The mean radius and mean inverse square radius of a valence electron in Hellmann's pseudopotential, for l = 3

One particle moves in the 3D continuum with H = −½∇² + V, where V = −1/r + 2 exp(−r/2)/r. Its lowest state with angular momentum l = 3 is ψ, with energy E₀. Enclose the mean radius ⟨r⟩ and the mean inverse square radius ⟨1/r²⟩, using trial functions that are r³ exp(−κr) times a polynomial of n terms. Bounds are rounded outwards. Widths are taken from the printed bounds; other table entries, intermediate steps and diagnostics use unrounded values.

The bound τ is rounded up, except where it multiplies another number. The table's energies E and the margin after “within” are rounded up too.

The core term is positive, so V ≥ −1/r, and the second l = 3 level is at least that Coulomb problem's, β = −1/50.

Take the radial trial function φ = g = r³ exp(−r/4). Averages over the density g²r² are [rᵏ exp(−μr)] = (1/20643840)(k + 8)!/(1/2 + μ)^(k + 9). Hφ = hg, with h = −1/32 + 2 exp(−r/2)/r. So E = [h] = −1/32 + 1/2048 = −63/2048 ≈ −0.030762, and [h²] = 1/1024 − 1/32768 + 1/122472 ≈ 0.000954210, which before rounding leaves the variance σ² ≈ 7.9267×10⁻⁶. By Temple and Eckart, φ's angle to ψ has tan θ ≤ τ = σ/(β − E) = 0.0028154/0.010762 ≈ 0.262.

A small angle alone does not bound an unbounded A. But expanding ⟨ψ|A|φ⟩ about either state shows that their means differ by at most τ(Δ + Δ_ψ), where Δ and Δ_ψ are the standard deviations of A in φ and ψ. For A = r, φ has ⟨A⟩ = 18 and ⟨A²⟩ = 360, so Δ = 6.000. The gap limits ψ's spread: Aψ's excited part has the energy ½⟨A′²⟩, so Δ_ψ² ≤ ⟨A′²⟩/(2(β − E)) ≤ 6.817². So ⟨A⟩ ≤ 18.00 + 0.2616×(6.000 + 6.817) ≈ 21.36. From below, A ≥ 0 is enough (Weinhold): ⟨A⟩ ≥ ⟨ψ|A|φ⟩²/18.00 ≥ (18.00 − 0.2616×6.000)²/(18.00(1 + τ²)) ≈ 14.03.

For A = 1/r², Hardy's inequality for l = 3 gives A ≤ 8T/49. For l = 3, the kinetic energy T obeys T/2 − 1/r ≥ −1/16, so T ≤ 2(H + 1/16). The error δ = φ − ψ cos θ has ‖δ‖² ≤ τ²/(1 + τ²) = 0.0641 and, by Temple, ⟨δ|H − E₀|δ⟩ = E − E₀ ≤ σ²/(β − E) = 0.000737. So ⟨δ|T|δ⟩ ≤ 2(0.000737 + 0.0641×0.03174) ≈ 0.0056. In φ, ⟨A⟩ = 1/224 ≈ 0.004464, and since √⟨A⟩ is a norm, cos θ √⟨A⟩ in ψ is within 0.0301 of 0.06682. That gives [0.0013, 0.0101].

Each row takes the round κ with the least τ, in a range set by a numerical estimate of ⟨r⟩, with round coefficients up to n = 2 and Ritz vectors beyond, all evaluated in exact rationals. The times leave out the search:
n | κ | ms | E | σ | τ | ⟨r⟩ in φ | in ψ | ⟨1/r²⟩ in φ | in ψ
1 | 1/4 | 0.2 | −0.0307617 | 0.00282 | 0.262 | 18.00 | [14.0, 21.4] | 0.004464 | [0.0013, 0.0101]
2 | 3/10 | 1 | −0.0307587 | 0.00113 | 0.106 | 17.68 | [16.3, 19.0] | 0.004412 | [0.00292, 0.00628]
3 | no smaller τ found | – | – | – | – | – | – | – | –
4 | 3/10 | 4 | −0.0308291 | 0.000410 | 0.0379 | 18.49 | [18.01, 18.98] | 0.004138 | [0.00358, 0.00474]
6 | 1/3 | 7 | −0.0308296 | 6.44×10⁻⁵ | 0.00595 | 18.49 | [18.41, 18.57] | 0.004140 | [0.00404, 0.00424]
8 | 3/10 | 28 | −0.0308296 | 4.43×10⁻⁵ | 0.00410 | 18.49 | [18.43, 18.54] | 0.004140 | [0.00407, 0.00421]
12 | 2/5 | 21 | −0.0308296 | 2.10×10⁻⁶ | 0.000194 | 18.4862 | [18.4838, 18.4887] | 0.0041396 | [0.0041366, 0.0041426]

The last intervals are 0.027% and 0.14% of their middles wide. Finite differences (uncertified) give ⟨r⟩ = 18.49 and ⟨1/r²⟩ = 0.004140, and the rest of the spectrum from −0.0197, so β keeps 97% of the gap. The worked φ's true tan θ is 0.045, against 0.27. For ⟨r⟩, the true Δ_ψ is 6.03, against the last row's bound of 6.80.